A ring of 23 squares around 1/10 of a flux quantum

· A B C D · ·
· E F G H I J
· K L ○ M N ·
· O ○ ○ ○ P ·
Q R S T U V ·
· · W · · · ·

A flux f = 1/10 threads the hole ○, and the lettered unit squares are field-free, with Neumann walls. Bound the lowest eigenvalue λ₁ of the continuum magnetic Laplacian.

Bounds, including those on the difference between two levels, are rounded outwards (lower ones down, upper ones up). Gaps and that difference come from the printed bounds.

For an upper bound, let ψ have constant modulus, and let its phase change only across the strips from the hole to the outside: O, P, T and U of length 1; CG, KL, MN and SW of length 2; BFL and DHM of length 3. They cross at right angles in L and M, and add like resistors, to Σ1/length = 20/3, so λ₁ ≤ (π/5)²/(23×20/3) ≤ 0.00258.

From below, split ψ into its means on the squares and a remainder, which costs at least π². That gives 1/λ₁ ≤ 1/a + 1/π², where a is the lowest level of the squares' graph Laplacian, with the phase π/5 on RS. Less 0.00153, that matrix has these Gaussian pivots:

square | neighbours | diagonal | pivot
A | B E | 1.99847 | 1.998
B | A C F | 2.99847 | 2.498
C | B D G | 2.99847 | 2.598
D | C H | 1.99847 | 1.614
E | A F K | 2.99847 | 2.379
F | B E G L | 3.99847 | 2.877
G | C F H | 2.99847 | 1.983
H | D G I M | 3.99847 | 2.531
I | H J N | 2.99847 | 2.603
J | I | 0.99847 | 0.614
K | E L O | 2.99847 | 2.426
L | F K | 1.99847 | 0.838
M | H N | 1.99847 | 1.446
N | I M P | 2.99847 | 1.233
O | K R | 1.99847 | 1.187
P | N V | 1.99847 | 1.154
Q | R | 0.99847 | 0.998
R | O Q S | 2.99847 | 1.130
S | R T W | 2.99847 | 2.113
T | S U | 1.99847 | 1.525
U | T V | 1.99847 | 1.343
V | P U | 1.99847 | 0.309
W | S | 0.99847 | 0.00015

All 23 are positive, so a > 0.00153 and λ₁ ≥ 0.00152. On Crouzeix–Raviart triangles of diameter h:

h | edges | Liu's bound | linear Ritz | gap/Ritz | time
1 | 156 | 0.00167 | 0.00207 | 19% | 30 ms
1/2 | 588 | 0.00177 | 0.00193 | 8.3% | 40 ms
1/4 | 2280 | 0.001814 | 0.001878 | 3.4% | 70 ms
1/8 | 8976 | 0.001832 | 0.001858 | 1.4% | 0.3 s

Given Liu's bound on a higher level, Lehmann–Goerisch with quartic elements encloses two.

f | graph bound | given | λ₁ | λ₂ | strips' bound
1/16 | 0.000600 | λ₃ ≥ 0.227 | 0.0007222 to 0.0007223 | 0.1563 to 0.1564 | 3π²/29440 ≤ 0.00101
1/10 | 0.00152 | λ₃ ≥ 0.235 | 0.001845 to 0.001846 | 0.1485 to 0.1486 | 3π²/11500 ≤ 0.00258
1/8 | 0.00238 | λ₃ ≥ 0.242 | 0.002877 to 0.002878 | 0.1426 to 0.1427 | 3π²/7360 ≤ 0.00403
1/4 | 0.00939 | λ₃ ≥ 0.282 | 0.01128 to 0.01129 | 0.1109 to 0.1111 | 3π²/1840 ≤ 0.0161
3/8 | 0.0199 | λ₃ ≥ 0.32 | 0.02398 to 0.02399 | 0.08290 to 0.08291 | 27π²/7360 ≤ 0.0363
7/16 | 0.0252 | λ₃ ≥ 0.334 | 0.03027 to 0.03028 | 0.07266 to 0.07267 | 147π²/29440 ≤ 0.0493
1/2 | 0.0277 | λ₃ ≥ 0.339 | 0.03324 to 0.03325 | 0.06837 to 0.06838 | 3π²/460 ≤ 0.0644

At f = 1/2 they avoid crossing by 0.0351 to 0.0352, and the lower quartic state has these probabilities, in percent and uncertified:

  · 6.9 6.9 6.9 6.7   ·   ·
  · 6.5 6.6 6.6 6.1 5.7 5.9
  · 5.4 6.0   ○ 5.3 4.6   ·
  · 3.5   ○   ○   ○ 2.5   ·
2.5 2.1 0.9 0.1 0.3 1.1   ·
  ·   · 0.9   ·   ·   ·   ·